Hydrogen in a spherical cavity with a metal wall: local-energy bounds

In atomic units, H = −½∇² − 1/r + 0.125 − 4/(64 − r²) acts in the 3D continuum region r < 8, with ψ = 0 at r = 8. The last two terms are the potentials of the charge that the nucleus and the electron induce on the grounded wall. Bound E, the lowest level with ℓ = 1, from both sides. Levels are counted within that sector.

Bounds are rounded outwards (lower ones down, upper ones up). Gaps come from the printed numbers.

Put r = 8x and write the radial function as r f(x). On 0 < x < 1,
  Hf = [−(x − x³)f″ − (4 − 4x²)f′ − (16 − 8x − 16x² + 16x³)f]/(128x − 128x³).
The boundary condition is f(1) = 0. If f > 0 inside, E lies between the extremes of the local energy e = Hf/f (Barta). For e to stay finite, f needs f′(0) = −4f(0) (the cusp) and f″(1) = 0.

For f = a₀ + a₁x + a₂x² + a₃x³ that means 4a₀ + a₁ = 0, a₀ + a₁ + a₂ + a₃ = 0 and a₂ + 3a₃ = 0, so f = 2 − 8x + 9x² − 3x³ = (1 − x)(2 − 6x + 3x²). It has a zero between 0 and 1/2, since f(1/2) = −1/8, and gives no bound.

Degree 5 allows:
  f = (1 − x)(6 − 18x + 26x² − 18x³ + 5x⁴) = 6 − 24x + 44x² − 44x³ + 23x⁴ − 5x⁵,
  f′ = −24 + 88x − 132x² + 92x³ − 25x⁴,
  f″ = 88 − 264x + 276x² − 100x³,
  (128x − 128x³)·Hf = −8x − 104x² + 372x³ − 224x⁴ − 500x⁵ + 832x⁶ − 448x⁷ + 80x⁸,
  e = (−2 − 30x + 35x² + 44x³ − 72x⁴ + 20x⁵)/(192 − 384x + 256x² + 256x³ − 416x⁴ + 160x⁵).
Expand both polynomials in x^j(1 − x)^(5 − j):
j | numerator | denominator | ratio
0 | −2 | 192 | −0.010
1 | −40 | 576 | −0.069
2 | −105 | 640 | −0.164
3 | −51 | 640 | −0.080
4 | −9 | 288 | −0.031
5 | −5 | 64 | −0.078
The denominators are positive, so f has no other zero and e is a weighted mean of the ratios. Rows 2 and 0, rounded outwards, prove −0.165 ≤ E ≤ −0.010. Subdivision sharpens that to −0.089 ≤ E ≤ −0.010, with e least near x = 0.50.

Degree 8 does better:
  f = (1 − x)(23 − 69x + 119x² − 137x³ + 113x⁴ − 63x⁵ + 21x⁶ − 3x⁷) = 23 − 92x + 188x² − 256x³ + 250x⁴ − 176x⁵ + 84x⁶ − 24x⁷ + 3x⁸,
  f′ = −92 + 376x − 768x² + 1000x³ − 880x⁴ + 504x⁵ − 168x⁶ + 24x⁷,
  f″ = 376 − 1536x + 3000x² − 3520x³ + 2520x⁴ − 1008x⁵ + 168x⁶,
  (128x − 128x³)·Hf = −224x + 864x² − 1360x³ + 864x⁴ + 176x⁵ − 16x⁶ − 1488x⁷ + 2240x⁸ − 1440x⁹ + 432x¹⁰ − 48x¹¹,
  e = (−14 + 26x − 19x² − 10x³ + 10x⁴ + 29x⁵ − 45x⁶ + 21x⁷ − 3x⁸)/(184 − 368x + 400x² − 144x³ − 192x⁴ + 400x⁵ − 336x⁶ + 144x⁷ − 24x⁸).
Expand both polynomials in x^j(1 − x)^(8 − j):
j | numerator | denominator | ratio
0 | −14 | 184 | −0.07609
1 | −86 | 1104 | −0.07790
2 | −229 | 2976 | −0.07695
3 | −362 | 4832 | −0.07492
4 | −395 | 5088 | −0.07763
5 | −285 | 3616 | −0.07882
6 | −129 | 1696 | −0.07606
7 | −36 | 480 | −0.07500
8 | −5 | 64 | −0.07813
Rows 5 and 3, rounded outwards, prove −0.07882 ≤ E ≤ −0.07491. Subdivision sharpens that to −0.07813 ≤ E ≤ −0.07608, with e least at x = 1.

The next level in the sector is Δ ≈ 0.230 higher. Polynomials fitted to flatten e about a numerical solution's energy, checked exactly, give:
degree | lower | upper | gap/Δ | seconds
5 | −0.099 | −0.046 | 0.23 | 0.008
7 | −0.0777 | −0.0759 | 0.0078 | 0.01
9 | −0.0768464 | −0.0768367 | 4.2e-5 | 0.01
11 | −0.07684200 | −0.07684114 | 3.7e-6 | 0.02
14 | −0.0768415670 | −0.0768415608 | 2.7e-8 | 0.03

At E ≈ −0.07684 the eigenfunction's series begins 1 − 4x + 8.18x² − 11.2x³ + 11.3x⁴ − 8.75x⁵, and f/23 begins 1 − 4x + 8.17x² − 11.1x³ + 10.9x⁴ − 7.65x⁵. The printed f of degree 8 has ⟨r⟩ ≈ 4.227, against 4.227 for the eigenfunction (both uncertified). Its bounds are 0.0089 Δ apart, while its mean energy is only 6.5e-8 Δ above E (from unrounded values).

The sector's lowest level of H + gr² is concave in g, with slope ⟨r²⟩. Local-energy bounds put it above −0.074854 at g = 0.0001, above −0.078843 at g = −0.0001 and below −0.076841 at g = 0. The two chords give 19.87 ≤ ⟨r²⟩ ≤ 20.02.